Which operators carry a lower bound: two C–O π bonds and two lone pairs of CrH(CO)₅⁺

CrH(CO)₅⁺, octahedral at the metal. Bond lengths in Å: C7–O8, C9–O10 1.15. We keep 8 electrons in 6 localized RHF/6-31G orbitals, and freeze the other 86. Filled in the mean field: 1 = sp(C7), 2 = sp(C9), 3 = π(C7–O8), 4 = π(C9–O10). Empty: 5 = π*(C7–O8), 6 = π*(C9–O10).

Let a_p and b_p remove an up and a down electron from orbital p, and E_pq = a_p†a_q + b_p†b_q. Then H = Σ h_pq E_pq + ½ Σ (pq|rs) (E_pq E_rs − δ_qr E_ps) is defined by these rounded integrals, with h_pq = h_qp and (pq|rs) = (qp|rs) = (rs|pq). Any others are set to zero. That can drop small repulsion integrals, apart from their mean field, which we add to h. With that and the rounding, this H is only a model of the active space. Energies are in millihartree.
h11 = −3181, h22 = −3181, h33 = −2805, h44 = −2805, h55 = −2603, h66 = −2603, h12 = −41, h13 = 35, h14 = −22, h15 = 64, h16 = 18, h23 = 22, h24 = −35, h25 = −18, h26 = −64, h34 = 2, h35 = −159, h36 = −8, h45 = −8, h46 = −159, h56 = −25
(11|11) = 660, (11|22) = 260, (11|33) = 366, (11|44) = 173, (11|55) = 500, (11|66) = 217, (22|22) = 660, (22|33) = 173, (22|44) = 366, (22|55) = 217, (22|66) = 500, (33|33) = 632, (33|44) = 138, (33|55) = 518, (33|66) = 157, (44|44) = 632, (44|55) = 157, (44|66) = 518, (55|55) = 555, (55|66) = 189, (66|66) = 555
(13|13) = 19, (15|15) = 64, (16|16) = 4, (24|24) = 19, (25|25) = 4, (26|26) = 64, (35|35) = 148, (46|46) = 148
(11|16) = −34, (11|23) = −6, (11|24) = 11, (11|25) = −13, (11|26) = 19, (11|35) = 110, (11|36) = 4, (11|46) = 30, (11|56) = 4, (22|13) = −11, (22|14) = 6, (22|15) = −19, (22|16) = 13, (22|25) = 34, (22|35) = 30, (22|45) = 4, (22|46) = 110, (22|56) = 4, (33|16) = −15, (33|23) = 7, (33|24) = 7, (33|25) = −17, (33|26) = 13, (33|35) = −117, (33|46) = 15, (33|56) = 7, (44|13) = −7, (44|14) = −7, (44|15) = −13, (44|16) = 17, (44|25) = 15, (44|35) = 15, (44|46) = −117, (44|56) = 7, (55|16) = −24, (55|24) = 9, (55|25) = −17, (55|26) = 16, (55|35) = 20, (55|36) = 4, (55|46) = 23, (55|56) = 7, (66|13) = −9, (66|15) = −16, (66|16) = 17, (66|25) = 24, (66|35) = 23, (66|45) = 4, (66|46) = 20, (66|56) = 7
(12|15) = −6, (12|26) = 6, (13|15) = 33, (14|46) = 8, (15|26) = −4, (15|56) = −5, (16|35) = −7, (23|35) = −8, (24|26) = 33, (25|46) = 7, (26|56) = 5, (35|46) = 5

E₀ is the lowest energy of this finite-basis H for 8 electrons with total spin 0. ⟨H⟩ is linear in the moments γ_pq = ⟨E_pq⟩ and Γ(pq|rs) = ⟨E_pq E_rs⟩ − δ_qr γ_ps, the spin-free one- and two-electron reduced density matrices (RDMs). As H is real, we can take the state to be real, with γ_pq = γ_qp and Γ(pq|rs) = Γ(rs|pq) = Γ(qp|sr). Minimizing ⟨H⟩ over all values of the moments that meet a chosen set of necessary conditions is a semidefinite program, and gives a lower bound (the variational 2-RDM method, or bootstrap).

Our operators are the excitations E_pq, the triplet excitations M_pq = √6 b_p†a_q, the singlet pairs S_pq = b_q a_p + b_p a_q, the triplet pairs T_pq = √6 a_q a_p, the hole pairs S† and T†, and c_p = √2 a_p and c†. The square roots only clear fractions. Averaging a state over all directions of its spin leaves γ and Γ unchanged, so we always do so, for trial states too. Then γ and Γ determine the averages of our operators' products. Normal ordering gives
⟨E_pq†E_rs⟩ = δ_pr γ_qs + Γ(qp|rs)
⟨M_pq†M_rs⟩ = 3δ_pr γ_qs − Γ(qp|rs) − 2Γ(qs|rp)
⟨S_pq†S_rs⟩ = Γ(pr|qs) + Γ(ps|qr)
For holes, add 2δ_pq w_rs + 2δ_rs w_pq − δ_ps w_rq − δ_rq w_ps to each Γ(pq|rs), where w = δ − γ.

The N-representability conditions that we impose are:
- Sum rules, two for the number of electrons and one for the total spin: R = Σ γ_pp − 8, R_pq = Σ_r Γ(pq|rr) − 7γ_pq and V_pq = Σ_r Γ(pr|rq) + 2γ_pq are zero.
- Box bounds: 0 ≤ γ_pp ≤ 2, 0 ≤ Γ(pp|qq) ≤ 4, and any other γ is within ±1 and Γ within ±2.
- ⟨A†A⟩ ≥ 0 for each single operator A above.
- The square O†O has ⟨O†O⟩ ≥ 0 for every real combination O of the operators in a chosen basis, so that their moment matrix ⟨A†B⟩ is positive semidefinite. It has a block for each type of operator, and the constant 1 counts as type E. Complete blocks give the P (S, T), Q (S†, T†) and G (E, M) conditions.

This H is small enough to diagonalize, so we do that first. To make a trial state, we take the main kets of the exact lowest state, and optimize and round their amplitudes. This trial state, which we don't normalize, gives an upper bound. In its kets, pq creates the singlet pair a_p†b_q† + a_q†b_p†, and pp creates a_p†b_p†.
ψ = 500|11 22 33 44⟩ − 74|11 22 33 66⟩ − 74|11 22 44 55⟩ − 25|11 33 44 66⟩ − 25|22 33 44 55⟩ + 14|11 22 33 46⟩ + 14|11 22 35 44⟩ + 10|11 22 55 66⟩ + 4|11 44 55 66⟩ + 4|22 33 55 66⟩ − 2|11 22 35 46⟩ − 2|11 25 33 46⟩ + 2|15 26 33 44⟩ + 2|16 22 35 44⟩
Its energy is U ≈ −15582.497, and its correlation energy, counted from its first ket, is 50. The orbitals hold 2.00, 2.00, 1.96, 1.96, 0.05 and 0.05 electrons, each rounded separately. By the gap we mean U minus the lower bound, and by a gain or loss a rise or fall of the lower bound. We also use E₀ to judge our progress and decide when to stop.

We start with all 157 operators in the basis. The bound is then −15583.166, and the gap is 0.669. Adding the T1 and T2 conditions as well, ⟨O†O + OO†⟩ ≥ 0 for every cubic O, would leave 0.168. The question is which of our operators the bound needs, if we let the gap grow to a limit of about 10. Choices are made before rounding, and ties or very near ties are broken arbitrarily. Gains, losses and computed bounds follow from the rounded gaps, so a very small gain or loss shows as zero. Moments, matrix entries, weights and other diagnostics are each rounded from unrounded values, so they can disagree in the last digits, or show as zero when small. Numbers are computed in floating point unless they are called proved. Proved bounds are rounded outwards, and the windows between them come from the printed numbers, as do percentages. By the minimizer we mean the optimal moments, taken near their analytic centre if they aren't unique.

Leaving aside the smallest blocks:
block | operators | gap without it | gap with no other block
E | 37 | 7.88 | 51.7
M | 36 | 0.851 | 951
S | 21 | 0.747 | 2088
S† | 21 | 10.60 | 1597
T | 15 | 0.669 | 5733
T† | 15 | 0.822 | 5618

The dual solution is a certificate: it writes ⟨H⟩ as the bound plus nonnegative terms, such as weighted squares. A term's slack is its value in ψ, so the slacks add up to the gap and show where the bound, or ψ, falls short. In a tight certificate, an operator's square can therefore have a large weight only if the operator nearly annihilates ψ. A certificate's split into squares isn't unique, so squares that we quote in different places can come from different splits.

These are some of the certificate's main squares:
weight | operator | slack
230 | E35 − 0.2 E13 + 0.15 E53 + 0.12 + … | 0.05
230 | E46 + 0.2 E24 + 0.15 E64 + 0.19 + … | 0.05
209 | E66 + 0.99 E44 + 0.95 E22 − 3.82 + … | 0.06
81 | S33† − 0.62 S35† + 0.32 S15† + 0.2 S11† + … | 0.01
81 | S44† − 0.62 S46† − 0.32 S26† + 0.2 S22† + … | 0.01
32 | S55 + 0.15 S33 + 0.05 S11 + … | 0.05
32 | S66 + 0.15 S44 + 0.05 S22 + … | 0.05
18 | M46 + 0.61 M44 − 0.13 M64 − 0.1 M24 + … | 0.004
To see why E35 and E53 go together, note that E35|11 22 44 55⟩ = E53|11 22 33 44⟩. These kets have amplitudes −74 and 500 in ψ, so they cancel in E35 + 0.15 E53. Its square averages to 0.0034 in ψ, against 0.046 for E35 alone.
Note that E46|11 22 33 66⟩ = E64|11 22 33 44⟩. These kets have amplitudes −74 and 500 in ψ, so they cancel in E46 + 0.15 E64. Its square averages to 0.0034 in ψ, against 0.046 for E46 alone.
The sum E44 + E66 counts the electrons in π(C9–O10) and π*(C9–O10) together, and that number fluctuates much less than its parts: its variance is 0.010 in ψ, against 0.094 for E66 alone.

Losses from leaving out sum rules instead: the R_pp → 0.000; the other R_pq → 0.000; the spin rules → 0.019; all but R → 0.212.

We first remove the whole of blocks S, T, c and c†, which leaves a gap of 0.747. We then try removing each operator in turn, and drop E11, E14, E23, E34, E43, M11, M12, M14, M21, M23, M34, M36, M43, M45, M61, S13†, S24†, S36†, S45† and S56†, which add little. That leaves a gap of 0.797. From here we remove one operator at a time. Removing an operator is like adding an infinite ε to its diagonal entry in the moment matrix. As ε grows, the bound falls at the rate Z, the operator's diagonal entry in the certificate's Gram matrix. But Z shrinks as other operators take over, at first over the range r = −Z/(dZ/dε). So Zr is a rough guide to the loss. It is usually too low, and far too low if the others can't take over fully. One extra solve gives Z and r for every operator, from the interior-point solver's Hessian on the central path at a barrier weight of gap/200. The first time, we try every removal by solving again. After that we try the four with the least Zr, five at random, and those that lost least when last tried. We take the one that loses least, and the tables show it with a random sample of the others that we tried.

Next we remove these, with the gap after each: M52 → 0.800; S34† → 0.804; E32 → 0.810; E41 → 0.815; M66 → 0.820; M55 → 0.823; M22 → 0.827; M32 → 0.834; M41 → 0.841; M54 → 0.849; M63 → 0.858; S12† → 0.866; T56† → 0.878; E54 → 0.904; E45 → 0.917; M25 → 0.940; E36 → 0.967; E63 → 0.982; M16 → 1.002.

With 70 operators left, the gap is 1.002. We try 13 removals, and show 5.
operator | Z | r | Zr | loss
S15† | 26 | 0.00053 | 0.014 | 0.076
T14† | 1.0 | 0.020 | 0.020 | 4.11
T15† | 37 | 0.0017 | 0.063 | 0.125
T23† | 1.0 | 0.020 | 0.020 | 4.11
T45† | 0.28 | 0.11 | 0.031 | 4.07
We remove S15†, which puts a singlet pair into sp(C7) and π*(C7–O8).
The new minimizer has Γ(12|56) = 0.006 (0.000 in ψ; coefficient 0 in ⟨H⟩) and Γ(16|52) = 0.005 (0.000 in ψ; coefficient 0 in ⟨H⟩). For A = S15† and B = S26†,
⟨A†A⟩ = 2 − γ11 − γ55 + Γ(11|55) + Γ(15|51) = 0
⟨A†B⟩ = Γ(12|56) + Γ(16|52) = 0.011, ⟨B†B⟩ = 2 − γ22 − γ66 + Γ(22|66) + Γ(26|62) = 0.000
So O = A − B has ⟨O†O⟩ = −0.022, against 0.0003 in ψ.

Next we remove these, with the gap after each: S26† → 1.132; E56 → 1.221; E65 → 1.309.

With 66 operators left, the gap is 1.309. We try 17 removals, and show 6.
operator | Z | r | Zr | loss
E31 | 7.9 | 0.017 | 0.13 | 0.122
M33 | 20 | 0.0033 | 0.066 | 0.152
M64 | 0.76 | 0.23 | 0.17 | 0.389
S14† | 4.8 | 0.0066 | 0.032 | 28.40
T14† | 2.2 | 0.017 | 0.037 | 12.30
T24† | 14 | 0.0048 | 0.067 | 17.00
We remove E31, which moves an electron from sp(C7) to π(C7–O8).
The new minimizer has Γ(12|31) = 0.006 (0.000 in ψ; coefficient 0 in ⟨H⟩) and Γ(13|13) = 0.0160 (0.0144 in ψ; coefficient 19 in ⟨H⟩, counting every term with this moment). For A = E13, B = E31 and C = E12,
⟨A†A⟩ = γ33 + Γ(13|31) = 0.0044
⟨A†B⟩ = Γ(13|13) = 0.0160, ⟨B†B⟩ = γ11 + Γ(13|31) = 0.043
⟨A†C⟩ = γ23 + Γ(12|31) = 0.0024, ⟨B†C⟩ = Γ(12|13) = 0.001, ⟨C†C⟩ = γ22 + Γ(12|21) = 0.006
So O = A − 0.4B − 0.3C has ⟨O†O⟩ = −0.0022, against 0.00093 in ψ.

Next we remove M33, which leaves a gap of 1.554.

With 64 operators left, the gap is 1.554. We try 23 removals, and show 6.
operator | Z | r | Zr | loss
E15 | 88 | 0.0024 | 0.21 | 13.53
E21 | 11 | 0.014 | 0.15 | 0.403
E33 | 10 | 0.012 | 0.12 | 16.24
E42 | 7.8 | 0.018 | 0.14 | 0.157
M42 | 4.5 | 0.048 | 0.22 | 0.322
T14† | 2.0 | 0.018 | 0.036 | 12.33
We remove E42, which moves an electron from sp(C9) to π(C9–O10).
The new minimizer has Γ(24|52) = −0.023 (0.000 in ψ; coefficient 0 in ⟨H⟩) and Γ(24|25) = 0.017 (0.000 in ψ; coefficient 0 in ⟨H⟩). For A = E24, B = E25 and C = E42,
⟨A†A⟩ = γ44 + Γ(24|42) = 0.005
⟨A†B⟩ = γ45 + Γ(24|52) = −0.0015, ⟨B†B⟩ = γ55 + Γ(25|52) = 0.009
⟨A†C⟩ = Γ(24|24) = 0.016, ⟨B†C⟩ = Γ(24|25) = 0.017, ⟨C†C⟩ = γ22 + Γ(24|42) = 0.043
So O = A + 0.8B − 0.6C has ⟨O†O⟩ = −0.012, against 0.0038 in ψ.

Next we remove M44, which leaves a gap of 1.835.

With 62 operators left, the gap is 1.835. We try 17 removals, and show 7.
operator | Z | r | Zr | loss
E21 | 13 | 0.021 | 0.27 | 24.46
M31 | 5.3 | 0.049 | 0.26 | 0.324
M53 | 1.4 | 0.79 | 1.1 | 0.927
M62 | 0.19 | 1.8 | 0.34 | 0.647
M64 | 1.4 | 0.79 | 1.1 | 0.927
S14† | 5.7 | 0.0040 | 0.023 | 28.5
T23† | 2.6 | 0.014 | 0.036 | 12.24
We remove M31, which moves an electron from sp(C7) to π(C7–O8) and flips its spin.
The new minimizer has γ35 = 0.0464 (0.0449 in ψ; coefficient −318 in ⟨H⟩) and Γ(13|13) = 0.0171 (0.0144 in ψ; coefficient 19 in ⟨H⟩). For A = M13, B = M15, C = M31 and D = M51,
⟨A†A⟩ = 3γ33 − 2Γ(11|33) − Γ(13|31) = 0.0197
⟨A†B⟩ = 3γ35 − 2Γ(11|35) − Γ(13|51) = 0.0044, ⟨B†B⟩ = 3γ55 − 2Γ(11|55) − Γ(15|51) = 0.0237
⟨A†C⟩ = −3Γ(13|13) = −0.0512, ⟨B†C⟩ = −3Γ(13|15) = −0.0079, ⟨C†C⟩ = 3γ11 − 2Γ(11|33) − Γ(13|31) = 0.134
⟨A†D⟩ = −3Γ(13|15) = −0.008, ⟨B†D⟩ = −3Γ(15|15) = 0.358, ⟨C†D⟩ = −2Γ(11|35) − Γ(13|51) = −0.13, ⟨D†D⟩ = 3γ11 − 2Γ(11|55) − Γ(15|51) = 5.84
So O = A − 0.8B + 0.4C + 0.06D has ⟨O†O⟩ = −0.0072, against 0.0017 in ψ.

With 61 operators left, the gap is 2.159. We try 12 removals, and show 8.
operator | Z | r | Zr | loss
E21 | 12 | 0.017 | 0.20 | 24.42
M13 | 7.0 | 0.022 | 0.15 | 0.202
M24 | 37 | 0.012 | 0.44 | 0.529
M42 | 5.5 | 0.050 | 0.28 | 0.350
S14† | 6.5 | 0.0039 | 0.025 | 28.5
S23† | 6.1 | 0.0041 | 0.025 | 28.4
T14† | 3.1 | 0.013 | 0.040 | 12.24
T35† | 70 | 0.0046 | 0.32 | 37.6
We remove M13, which moves an electron from π(C7–O8) to sp(C7) and flips its spin.
The new minimizer has Γ(15|56) = 0.023 (0.000 in ψ; coefficient −10 in ⟨H⟩) and Γ(15|15) = −0.122 (−0.097 in ψ; coefficient 64 in ⟨H⟩). For A = M15, B = M13, C = M65 and D = M51,
⟨A†A⟩ = 3γ55 − 2Γ(11|55) − Γ(15|51) = 0.0252
⟨A†B⟩ = 3γ35 − 2Γ(11|35) − Γ(13|51) = 0.0084, ⟨B†B⟩ = 3γ33 − 2Γ(11|33) − Γ(13|31) = 0.021
⟨A†C⟩ = −Γ(15|56) − 2Γ(16|55) = −0.016, ⟨B†C⟩ = −Γ(13|56) − 2Γ(16|53) = 0.018, ⟨C†C⟩ = 3γ55 − 2Γ(55|66) − Γ(56|65) = 0.12
⟨A†D⟩ = −3Γ(15|15) = 0.367, ⟨B†D⟩ = −3Γ(13|15) = −0.008, ⟨C†D⟩ = −3Γ(15|65) = −0.01, ⟨D†D⟩ = 3γ11 − 2Γ(11|55) − Γ(15|51) = 5.84
So O = A − 0.5B + 0.2C − 0.06D has ⟨O†O⟩ = −0.0064, against 0.0088 in ψ.

With 60 operators left, the gap is 2.361. We try 13 removals, and show 8.
operator | Z | r | Zr | loss
E26 | 80 | 0.0026 | 0.21 | 13.44
E52 | 0.10 | 3.5 | 0.35 | 0.523
E61 | 0.17 | 8.6 | 1.5 | 1.47
M35 | 53 | 0.032 | 1.7 | 10.85
M42 | 5.4 | 0.050 | 0.27 | 0.341
S23† | 7.7 | 0.0055 | 0.042 | 28.4
S25† | 4.6 | 0.015 | 0.069 | 32.6
T13† | 16 | 0.012 | 0.19 | 18.10
We remove M42, which moves an electron from sp(C9) to π(C9–O10) and flips its spin.
The new minimizer has Γ(33|55) = 0.020 (0.012 in ψ) and Γ(25|34) = 0.010 (0.000 in ψ; coefficient 0 in ⟨H⟩). For A = M35, B = M24, C = M42 and D = M53,
⟨A†A⟩ = 3γ55 − 2Γ(33|55) − Γ(35|53) = 0.131
⟨A†B⟩ = −2Γ(23|54) − Γ(24|53) = −0.0033, ⟨B†B⟩ = 3γ44 − 2Γ(22|44) − Γ(24|42) = 0.020
⟨A†C⟩ = −Γ(24|35) − 2Γ(25|34) = −0.021, ⟨B†C⟩ = −3Γ(24|24) = −0.051, ⟨C†C⟩ = 3γ22 − 2Γ(22|44) − Γ(24|42) = 0.134
⟨A†D⟩ = −3Γ(35|35) = 0.873, ⟨B†D⟩ = −Γ(24|35) − 2Γ(25|34) = −0.021, ⟨C†D⟩ = −2Γ(23|54) − Γ(24|53) = −0.003, ⟨D†D⟩ = 3γ33 − 2Γ(33|55) − Γ(35|53) = 5.83
So O = A + 0.8B + 0.4C − 0.15D has ⟨O†O⟩ = −0.015, against 0.0034 in ψ.

Next we remove these, with the gap after each: M24 → 2.893; M51 → 3.29; M62 → 3.61.

With 56 operators left, the gap is 3.61. We try 11 removals, and show 7.
operator | Z | r | Zr | loss
1 | 2450 | 0.00065 | 1.6 | 47.1
E33 | 32 | 0.019 | 0.61 | 17.19
E62 | 0.94 | 0.76 | 0.71 | 1.15
M53 | 1.1 | 1.0 | 1.1 | 0.85
S23† | 11 | 0.0040 | 0.044 | 28.5
S25† | 5.6 | 0.010 | 0.056 | 32.5
T14† | 6.7 | 0.022 | 0.15 | 12.40
We remove M53, which moves an electron from π(C7–O8) to π*(C7–O8) and flips its spin.
The new minimizer has Γ(36|45) = −0.32 (0.01 in ψ; coefficient 0 in ⟨H⟩). For A = M35, B = M46, C = M53 and D = M64,
⟨A†A⟩ = 3γ55 − 2Γ(33|55) − Γ(35|53) = 0.12
⟨A†B⟩ = −2Γ(34|65) − Γ(35|64) = 0.10, ⟨B†B⟩ = 3γ66 − 2Γ(44|66) − Γ(46|64) = 0.13
⟨A†C⟩ = −3Γ(35|35) = 0.91, ⟨B†C⟩ = −Γ(35|46) − 2Γ(36|45) = 0.66, ⟨C†C⟩ = 3γ33 − 2Γ(33|55) − Γ(35|53) = 5.80
⟨A†D⟩ = −Γ(35|46) − 2Γ(36|45) = 0.66, ⟨B†D⟩ = −3Γ(46|46) = 0.88, ⟨C†D⟩ = −2Γ(34|65) − Γ(35|64) = 0.10, ⟨D†D⟩ = 3γ44 − 2Γ(44|66) − Γ(46|64) = 5.82
So O = A + 0.9B − 0.2C − 0.2D has ⟨O†O⟩ = −0.30, against 0.043 in ψ.

With 55 operators left, the gap is 4.46. We try 12 removals, and show 5.
operator | Z | r | Zr | loss
E51 | 0.87 | 0.76 | 0.66 | 1.07
M64 | 1.1 | 1.0 | 1.1 | 0.83
S11† | 120 | 0.020 | 2.4 | 50.0
S16† | 6.0 | 0.010 | 0.060 | 32.4
S44† | 73 | 0.037 | 2.7 | 102.3
We remove M64, which moves an electron from π(C9–O10) to π*(C9–O10) and flips its spin.
The new minimizer has Γ(34|65) = −0.06 (0.00 in ψ; coefficient 0 in ⟨H⟩). For A = M46, B = M35 and C = M64,
⟨A†A⟩ = 3γ66 − 2Γ(44|66) − Γ(46|64) = 0.12
⟨A†B⟩ = −2Γ(34|65) − Γ(35|64) = 0.12, ⟨B†B⟩ = 3γ55 − 2Γ(33|55) − Γ(35|53) = 0.12
⟨A†C⟩ = −3Γ(46|46) = 0.91, ⟨B†C⟩ = −Γ(35|46) − 2Γ(36|45) = 0.02, ⟨C†C⟩ = 3γ44 − 2Γ(44|66) − Γ(46|64) = 5.81
So O = A − 0.6B − 0.2C has ⟨O†O⟩ = −0.11, against 0.062 in ψ.

With 54 operators left, the gap is 5.29. We try 11 removals, and show 8.
operator | Z | r | Zr | loss
E25 | 17 | 0.016 | 0.27 | 43.9
E51 | 0.90 | 0.82 | 0.74 | 1.12
E62 | 0.90 | 0.82 | 0.74 | 1.12
M26 | 3.5 | 0.049 | 0.17 | 0.94
S14† | 20 | 0.0050 | 0.10 | 28.5
S25† | 6.4 | 0.010 | 0.064 | 32.4
T12† | 26 | 0.0094 | 0.24 | 1.20
T35† | 60 | 0.0053 | 0.32 | 37.6
We remove M26, which moves an electron from π*(C9–O10) to sp(C9) and flips its spin.
The new minimizer has Γ(26|56) = −0.107 (0.00 in ψ; coefficient 10 in ⟨H⟩), γ55 = 0.06, γ66 = 0.06, Γ(22|66) = 0.10, Γ(26|62) = −0.05, Γ(55|66) = 0.03 and Γ(56|65) = 0.00. For O = M26 − 0.9 M65,
⟨O†O⟩ = [3γ66 − 2Γ(22|66) − Γ(26|62)] + 0.81[3γ55 − 2Γ(55|66) − Γ(56|65)] + 5.4Γ(26|56) = 0.03 + 0.10 − 0.58 = −0.45, against 0.13 in ψ.

With 53 operators left, the gap is 6.23. We try 12 removals, and show 6.
operator | Z | r | Zr | loss
E44 | 166 | 0.021 | 3.5 | 160.3
E51 | 0.93 | 0.88 | 0.82 | 1.13
E61 | 0.19 | 6.2 | 1.2 | 1.24
S11† | 114 | 0.026 | 3.0 | 49.8
S14† | 21 | 0.0054 | 0.11 | 28.5
T12† | 26 | 0.012 | 0.31 | 1.34
We remove E51, which moves an electron from sp(C7) to π*(C7–O8).
The new minimizer has Γ(15|26) = 0.13 (0.02 in ψ; coefficient −8 in ⟨H⟩). For A = E15, B = E26, C = E51 and D = E62,
⟨A†A⟩ = γ55 + Γ(15|51) = 0.010
⟨A†B⟩ = Γ(15|62) = −0.008, ⟨B†B⟩ = γ66 + Γ(26|62) = 0.009
⟨A†C⟩ = Γ(15|15) = −0.15, ⟨B†C⟩ = Γ(15|26) = 0.13, ⟨C†C⟩ = γ11 + Γ(15|51) = 1.94
⟨A†D⟩ = Γ(15|26) = 0.13, ⟨B†D⟩ = Γ(26|26) = −0.13, ⟨C†D⟩ = Γ(15|62) = −0.01, ⟨D†D⟩ = γ22 + Γ(26|62) = 1.94
So O = A − 0.9B + 0.1C − 0.1D has ⟨O†O⟩ = −0.032, against 0.0081 in ψ.

With 52 operators left, the gap is 7.36. We try 12 removals, and show 8.
operator | Z | r | Zr | loss
E13 | 27 | 0.019 | 0.51 | 120.2
E21 | 8.8 | 0.018 | 0.16 | 24.3
E52 | 0.18 | 4.5 | 0.81 | 1.06
E61 | 0.20 | 6.2 | 1.2 | 1.43
E62 | 1.1 | 1.4 | 1.5 | 16.19
M35 | 1.0 | 0.27 | 0.27 | 15.81
S14† | 22 | 0.0079 | 0.17 | 28.6
T34† | 6.5 | 0.018 | 0.12 | 16.56
We remove E52, which moves an electron from sp(C9) to π*(C7–O8).

Next we remove M15, which leaves a gap of 9.50.

Every removal that we try now would take the gap past our limit, so we stop. A check of all the removals shows that the cheapest, of E61, would raise it to 10.75. We end with these 50 operators, for which the bound is −15592.00 and the gap is 9.50:
Block E: all but E11, E14, E23, E31, E32, E34, E36, E41, E42, E43, E45, E51, E52, E54, E56, E63 and E65
Block M: M35, M46, M56, M65
Block S†: all but S12†, S13†, S15†, S24†, S26†, S34†, S36†, S45† and S56†
Block T†: all but T56†

Losses don't add. Two operators that can stand in for each other lose more together than the sum, and two that need each other lose less. We try a random 40 of the 756 pairs that share an orbital or a block. These are the three that lose most relative to the sum, the two that lose least, and three more at random:
A | B | without A | without B | without both
E26 | T36† | 18.67 | 47.6 | 59.9
E53 | E61 | 7.59 | 1.25 | 33.6
E53 | S55† | 7.59 | 167.4 | 421
E64 | S46† | 31.5 | 14.30 | 87.7
M46 | S14† | 15.71 | 28.7 | 44.4
S22† | S23† | 59.8 | 28.4 | 88.1
T15† | T36† | 50.2 | 47.6 | 79.9
T25† | T35† | 59.8 | 38.2 | 78.2

The sum-of-squares certificate for the conditions that we chose, rounded to rational numbers and verified in exact arithmetic, proves E₀ ≥ −15592.00. These are some of its main squares:
weight | operator | slack
245 | E66 + 0.84 E44 + 0.79 E22 − 3.44 + … | 1.5
202 | E46 + 0.3 E22 + 0.16 E64 − 0.44 + … | 0.5
188 | E35 − 0.48 E33 − 0.43 E55 + 1.23 + … | 0.7
170 | S11† + 0.1 S35† + 0.09 S55† − 0.06 S16† + … | 1.0
144 | S44† − 0.43 S46† + 0.14 S66† + 0.03 S22† + … | 0.04
135 | S33† − 0.45 S35† + 0.14 S55† − 0.03 S25† + … | 0.05
The sum E44 + E66 counts the electrons in π(C9–O10) and π*(C9–O10) together, and that number fluctuates much less than its parts: its variance is 0.010 in ψ, against 0.085 for E44 alone.

With the trial state, we have proved −15592.00 ≤ E₀ ≤ −15582.49, a window of 9.51, or 19% of ψ's correlation energy. Our earlier diagonalization gave E₀ ≈ −15582.66, so the lower bound is off by 9.34 and the upper by 0.17.